Second-order bounds on the C2–C4 π bond order in trans-cinnamic acid

trans-Cinnamic acid, C₉H₈O₂, has the SMILES OC(=O)/C=C/c1ccccc1, whose order numbers its heavy atoms. It is held planar, with these (y, z) in Å: O1 (−0.98, 4.27), C2 (0.07, 3.40), O3 (1.22, 3.78), C4 (−0.39, 2.00), C5 (0.51, 1.00), C6 (0.24, −0.44), C7 (1.33, −1.33), C8 (1.14, −2.71), C9 (−0.16, −3.23), C10 (−1.25, −2.36), C11 (−1.06, −0.98), H on O1 (−0.59, 5.16). The other hydrogens lie on the outer bisectors, with C–H = 1.09 Å. Ĥ is the Coulomb Hamiltonian of 8 of its 12 valence π electrons (70 electrons in all are frozen) in 8 orbitals: π₃² π₄² π₅² π₆² of Hartree–Fock (RHF) in 6-31G, and the lowest 4 of the 5 virtual π combinations closest to the STO-3G space. Its rounded integrals define a finite-basis problem, not the continuum one. Energies are in Eh, with totals counted from E(RHF) = −495.006 Eh. The Fock levels are π₃ −0.484 (46% on O1), π₄ −0.422 (28% on C5), π₅ −0.351, π₆ −0.322 (24% on C4), π₇ 0.128 (24% on C5), π₈ 0.221, π₉ 0.244 (25% on C2) and π₁₀ 0.351 (27% on C4). Percentages are uncertified weights of orbitals on atoms and, below, of vectors in excitations i → a of the RHF determinant (only the largest are listed).

ψ is the lowest of 1764 ¹A′ states (in Cs), and A is the C2–C4 π bond order, ½(u†v + v†u) summed over spin, for their atomic p_x orbitals u and v. Operators are projected on these states. Atomic orbitals are the valence STO-3G functions, projected on all valence π orbitals, inactive ones included, and Löwdin-orthogonalized. Enclose ⟨A⟩ in ψ with a width quadratic in the error of the trial states φ: configuration interaction truncated by excitation rank. A sharp floor under the second level may be used. Bounds are rounded outwards. Widths are taken from the printed bounds; other table entries, intermediate steps and diagnostics use unrounded values.

As exceptions, shares of the width and ratios quoted in the text come from the printed numbers. The bound s on the sine of φ's angle to ψ is rounded up.

The one-electron matrix of A has the rounded eigenvalues −0.436, 0 (×6), 0.346, and the frozen electrons add 0.214. Filling the unrounded ones from either end with 4 pairs gives A₋ = −0.66 ≤ A ≤ A₊ = 0.91. The second ¹A′ level (51% π₅ → π₇), rounded down, is β = 0.228. A verified Cholesky factorization of Ĥ − β plus a rank-one term proves that only ψ lies below it (this step needs the whole matrix, and is not timed below). Let E and a be the means in φ, r = (Ĥ − E)φ, σ = ‖r‖ and f = (A − a)φ. By Temple and Eckart, the sine of φ's angle to ψ is at most s = σ/√(σ² + (β − E)²).

For x ⊥ φ, subtracting [Ĥ, |x⟩⟨φ| − |φ⟩⟨x|] from A leaves ⟨A⟩ unchanged since ψ is an eigenstate (the hypervirial theorem). In φ, the mean becomes a′ = a − 2⟨r, x⟩ and the spread ρ = ‖f − Kx‖, where K is Ĥ − E projected off φ. Splitting ψ along and across φ then puts ⟨A⟩ between a′ ∓ 2sρ + s²(A∓ − a′ ∓ 2σ‖x‖), and solving Kx ≈ f removes the term linear in s.

CISDTQ5 has E = −0.0688 and σ = 0.01378, so s = 0.01378/√(0.01378² + 0.2968²) ≈ 0.0464. It has a = 0.29412, ‖f‖ = 0.3929 and ⟨r, f⟩ = −8.02×10⁻⁶. On f, K has mean 0.44559 and root mean square 0.47475, so the best multiple is x = (0.44559/0.47475²) f = 1.98 f, with ρ = 0.3929×√(1 − (0.44559/0.47475)²) ≈ 0.136. With x minimizing ρ among m vectors f, Kf, …:
m | ms | ρ | ‖x‖ | a′ | 2sρ | lower | upper
0 | – | 0.393 | 0 | 0.29412 | 0.0365 | 0.255 | 0.332
1 | 7 | 0.136 | 0.777 | 0.29415 | 0.0126 | 0.279 | 0.309
2 | 14 | 0.0577 | 0.927 | 0.29403 | 0.00535 | 0.286 | 0.301
4 | 22 | 0.0186 | 0.981 | 0.29407 | 0.00172 | 0.2902 | 0.2972
8 | 34 | 0.00192 | 0.992 | 0.29408 | 0.000178 | 0.2917 | 0.2957
16 | 50 | 1.55×10⁻⁵ | 0.993 | 0.29408 | 1.44×10⁻⁶ | 0.2919 | 0.2955

At m = 8 the bounds are 0.29408 − 0.000178 − 0.00215×(0.954 + 0.027) and 0.29408 + 0.000178 + 0.00215×(0.616 + 0.027). The two terms in ρ are then 8.9% of the width, against 95% at m = 0. The last x is 22% π₆ → π₇, 17% π₆ → π₉ and 13% π₄ → π₉, and its largest contributions to a′ − a are 2.8×10⁻⁵ (π₄² π₅² π₆² → π₇² π₈² π₉²), −1.0×10⁻⁵ (π₄² π₅² π₆² → π₇ π₈² π₉ π₁₀²) and −8.3×10⁻⁶ (π₄² π₅² π₆² → π₇ π₈² π₉² π₁₀).

Diagonalization gives 0.294078, from which these errors are counted. Each row uses the first m within 15% of its best width (before clipping to A's range), and the last column divides its width by 0.0167, the distance from RHF's 0.3108 to the uncertified true 0.2941 (A₋ or A₊ marks a bound no better than that):
φ | dimension | σ | s | error of a | of the last a′ | width at m = 0 | m used | lower | upper | relative width
RHF | 1 | 0.231 | 0.712 | 0.017 | −0.0098 | 1.6 | 2 | −0.6 | A₊ | 90
CISD | 153 | 0.0787 | 0.260 | 0.0029 | −0.00016 | 0.53 | 8 | 0.21 | 0.35 | 8.4
CISDT | 569 | 0.0761 | 0.252 | 0.0013 | −1.9×10⁻⁵ | 0.51 | 8 | 0.22 | 0.35 | 7.8
CISDTQ | 1195 | 0.0151 | 0.0510 | 9.0×10⁻⁵ | −1.2×10⁻⁶ | 0.085 | 8 | 0.2913 | 0.2960 | 0.28
CISDTQ5 | 1611 | 0.0138 | 0.0464 | 4.3×10⁻⁵ | 3.6×10⁻⁶ | 0.077 | 8 | 0.2917 | 0.2957 | 0.24
CISDTQ56 | 1747 | 0.00147 | 0.00495 | 5.5×10⁻⁷ | <10⁻⁸ | 0.0079 | 16 | 0.294054 | 0.294093 | 0.0023

From CISD to CISDTQ56, s falls 53-fold, the plain width 67-fold and the corrected one 3600-fold. The RHF value, 0.3108317, is first excluded by CISDTQ, and CISDTQ56 proves that correlation in this space lowers ⟨A⟩ by 0.016738 to 0.016778. Of the uncertified shift, −0.0167, changes of occupation (chiefly π₄ −0.046, π₅ −0.054, π₆ −0.068, π₇ +0.070 and π₈ +0.053) supply −0.0005. The other −0.0162 is off-diagonal, A_pq times the density matrix, with its largest terms from π₆–π₇ (2×0.102×(−0.0400) ≈ −0.0082), π₄–π₉ (2×0.119×(−0.0156) ≈ −0.0037) and π₄–π₇ (2×0.0823×(−0.0221) ≈ −0.0036).